Lower bounds from spin-reflection positivity for a heptagonal antiprism in the attractive Hubbard model

The 14 sites have one orbital each, and the 28 bonds are 1–2–…–14, 1–3, 1–13, 1–14, 2–4, 2–14, 3–5, 4–6, 5–7, 6–8, 7–9, 8–10, 9–11, 10–12, 11–13 and 12–14. The Hamiltonian is H = −t Σ hᵢⱼ + U Σ nᵢ↑nᵢ↓, where hᵢⱼ = Σσ (c†ᵢσ cⱼσ + h.c.) hops along a bond. Here t = −1 and U = −1, so energies are in units of |t|.

E(N) is the lowest energy of this finite lattice model with N electrons. We certify E(4) and its even neighbours.

Bounds are rounded outwards (lower ones down, upper ones up), unless marked ≈. Differences and percentages come from the printed numbers, and errors marked < are rounded up.

Every multiplet of 4 electrons has a state with two of each spin. Its amplitudes form a 91×91 matrix W, indexed by the up and down occupations a and b. H acts as L(W) = TW + WT + D∘W, where T is the one-body operator for two spinless fermions, ∘ multiplies entries and D(a, b) = −a·b. So D is minus a Gram matrix.

Replacing a Hermitian W by |W| can't raise that term and changes no other, so some lowest state has W₀ ⪰ 0 (Lieb). If W ≻ 0 and L(W) ⪰ eW, then E(4) tr(W₀W) = tr(W₀L(W)) ≥ e tr(W₀W). This matrix form of Barta's bound needs only 91×91 factorizations for 8,281 amplitudes. The one-electron levels are −2.247 (twice), −1.692 (twice), −1.357 (twice), −0.555 (twice), 0, 0.802 (twice), 3.049 (twice) and 4. W = 1 has L(W) = 2T − 2, so the lowest two give e ≈ 2×(−4.494) − 2 = −10.988. The best determinant found gives −9.27363 and a converged Lanczos vector −9.36784. Errors below are measured from the latter, as shares of the correlation energy between the two, 0.09421.

The matrix exp(−βT) is a number-projected BCS state, and multiplying its entries by exp(−gD), a Gutzwiller factor, keeps it positive. With tr W² = 1 and δ = 10⁻⁷ added to the diagonal, the largest e and the Rayleigh quotient bracket E(4) (a dash is below −100):

β | g = 0 | g = 0.05 | g = 0.1 | g = 0.2 | g = 0.3
0.3 | [−10.18, −6.9] | [−10.20, −6.8] | [−10.23, −6.7] | [−10.27, −6.4] | [−10.32, −6.1]
0.5 | [−9.94, −7.8] | [−9.96, −7.8] | [−9.98, −7.7] | [−10.03, −7.5] | [−10.08, −7.2]
0.7 | [−34, −8.3] | [−9.81, −8.2] | [−9.83, −8.2] | [−9.88, −8.0] | [−9.93, −7.8]
1.5 | [–, −8.97] | [−28, −8.97] | [−11.5, −8.96] | [−9.59, −8.90] | [−9.63, −8.79]
3 | [–, −9.275] | [−38, −9.293] | [−18.6, −9.303] | [−13.0, −9.294] | [−11.8, −9.24]
10 | [–, −9.275] | [−61, −9.296] | [−44, −9.312] | [−32, −9.326] | [−27, −9.313]

The best lower bound here, at β = 1.5 and g = 0.2, errs by 236%, and the best upper bound, at β = 10 and g = 0.2, by 44%. The latter state's own lower bound is worse than that of W = 1. Lanczos vectors grown from W = 1 needn't be positive, so δ is tuned for their lower bounds.

steps | least eigenvalue of W | δ | E(4) ≥ | error | E(4) ≤ | error
4 | −0.02 | 0.03 | −9.93 | 597% | −8.127 | >1000%
8 | −0.01 | 0.1 | −9.62 | 268% | −9.130 | 252%
12 | −0.005 | 0.1 | −9.58 | 225% | −9.3587 | 9.7%
16 | 7×10⁻⁵ | 0.01 | −9.440 | 77% | −9.36775 | 0.096%
24 | 10⁻⁴ | 10⁻⁴ | −9.3716 | 4.0% | −9.36784 | <0.02%

After 55 Lanczos steps, W's eigenvalues begin 0.970, 0.119, 0.119, 0.091 and 0.081. With δ = 10⁻⁷ it proves −9.36785 ≤ E(4) ≤ −9.36784, in 0.03 s. Other sectors go the same way.

N | size of W | free electrons | E(N) ≥ | E(N) ≤ | E(N) − E(N − 2)
2 | 14 | −4.494 | −4.6919 | −4.6918 | –
4 | 91 | −8.988 | −9.3679 | −9.3678 | [−4.6761, −4.6759]
6 | 364 | −12.372 | −13.2675 | −13.2674 | [−3.8997, −3.8995]
8 | 1001 | −15.756 | −17.1129 | −17.1127 | [−3.8455, −3.8452]

So at N = 4 the next pair costs 0.7762 to 0.7766 more than the last, against 1.110 for free electrons.